A Delsarte–Yudin test of the axes through a cyclic code of length 39 and dimension 13 over GF(2) as a ground state of 1/r⁶ on ℝP³⁸

N = 4096 undirected axes in ℝ³⁹ act as classical particles. Two at an angle θ have the distance r = sin θ. The energy E sums 1/r⁶ over all 8386560 pairs, and E₀ is its minimum. The candidate is the axes through the sequences of length 39 over GF(2) that obey the linear recurrence with characteristic polynomial z¹³ + z¹² + z¹¹ + z⁷ + z⁴ + 1, with each symbol replaced by ±1 and the whole vector normalized.

Bounds are rounded outwards (lower ones down, upper ones up). Unlike other decimals, differences from a bound (also as percentages) use its printed value, and shares of the slack are rounded so that they add up.

Words that differ in w places have the inner product 1 − (2/39)w. The code is linear, and listing it gives each word's partners as 156 at w = 12, 858 at w = 15, 1053 at w = 16, 2028 at w = 19, 2028 at w = 20, 1053 at w = 23, 858 at w = 24, 156 at w = 27, 1 at w = 39. Opposite points share an axis, so the counts at ± each inner product are added and halved.

With t = cos²θ, a pair has f(t) = 1/(1 − t)³. The zonal polynomials of ℝP³⁸ are P₁ = (39t − 1)/38, P₂ = (1763t² − 246t + 3)/1520, P₃ = (6063t³ − 1935t² + 129t − 1)/4256, … Decimals are calculated from unrounded values, and then rounded.
t | partners n | f | P₁ | P₂ | P₃
1/1521 | 2028 | 1.001975 | −1/39 | 4321/2313441 | −0.00021523
49/1521 | 1053 | 1.103225 | 5/741 | −0.0020364 | 0.00031727
9/169 | 858 | 1.17842 | 7/247 | −1821/542659 | 0.00030493
25/169 | 156 | 1.616489 | 31/247 | 9263/2713295 | −0.0010888
So E/N = ½ Σ n f = 2228.479. The candidate's structure factors S_k = 1 + Σ n P_k are S₁ = 0, S₂ = 88064/296595, S₃ = 0.98937, so it's a 1-design. Any configuration's S_k are sums of squares, and for h = Σ c_k P_k,
2E/N = 4096c₀ − h(1) + Σ n (f − h) + Σ_(k≥1) c_k S_k.
A bound needs h ≤ f and c₁, c₂, … ≥ 0.

Interpolating f at its own 1/1521, 1/1521, 49/1521, 49/1521, 9/169, 9/169, 25/169, 25/169 gives Newton coefficients 1.001975, 3.007903, 6.352293, 11.05746, 17.79123, 26.57827, 43.27402, 67.22861, and h = 1.091067 + 4.066051 P₁ + 9.917456 P₂ + 19.49962 P₃ + 31.51487 P₄ + 38.49409 P₅ + 30.09095 P₆ + 10.85083 P₇. It proves E₀/N ≥ 2161.74, and misses the candidate by (c₂S₂ + c₃S₃ + c₄S₄ + c₅S₅ + c₆S₆ + c₇S₇)/2 ≈ 66.7.

In an ideal 2-design, the 4095 partners would have Σt = 4057/39, Σt² = 3563/533. Radau quadrature puts them at 0 and the root of 166337t − 10689, that is at 0, 0.0643, with weights 2476.2, 1618.8. Let h touch f nearby. The divided differences of f at 0, 1/15, 1/15 are
order 0: 1, 3375/2744, 3375/2744
order 1: 9465/2744, 151875/38416
order 2: 290475/38416
Newton's products expand as
t = 1/39 + (38/39) P₁
t(t − 1/15) = 4/23985 + (1786/25155) P₁ + (1520/1763) P₂
So h = 1.089706 + 3.89775 P₁ + 6.519104 P₂. The slack f − h = (225/38416)t(t − 1/15)²(2103 − 3198t + 1291t²)/(1 − t)³ is nonnegative on [0, 1). Hence E₀/N ≥ (4096c₀ − h(1))/2 ≈ (4096 × 1.089706 − 15787/1372)/2, and
2225.96 ≤ E₀/N ≤ 2228.48.

These bounds differ by 2.52, which is 46% of the 5.49 saved over random positions. Of the slack, 1.4% comes from t = 1/1521, 10.3% from t = 49/1521, 2.2% from t = 9/169, 47.6% from t = 25/169 and 38.5% from S₂.

Lower degrees give 2211 (degree 1, contacts at 0.025).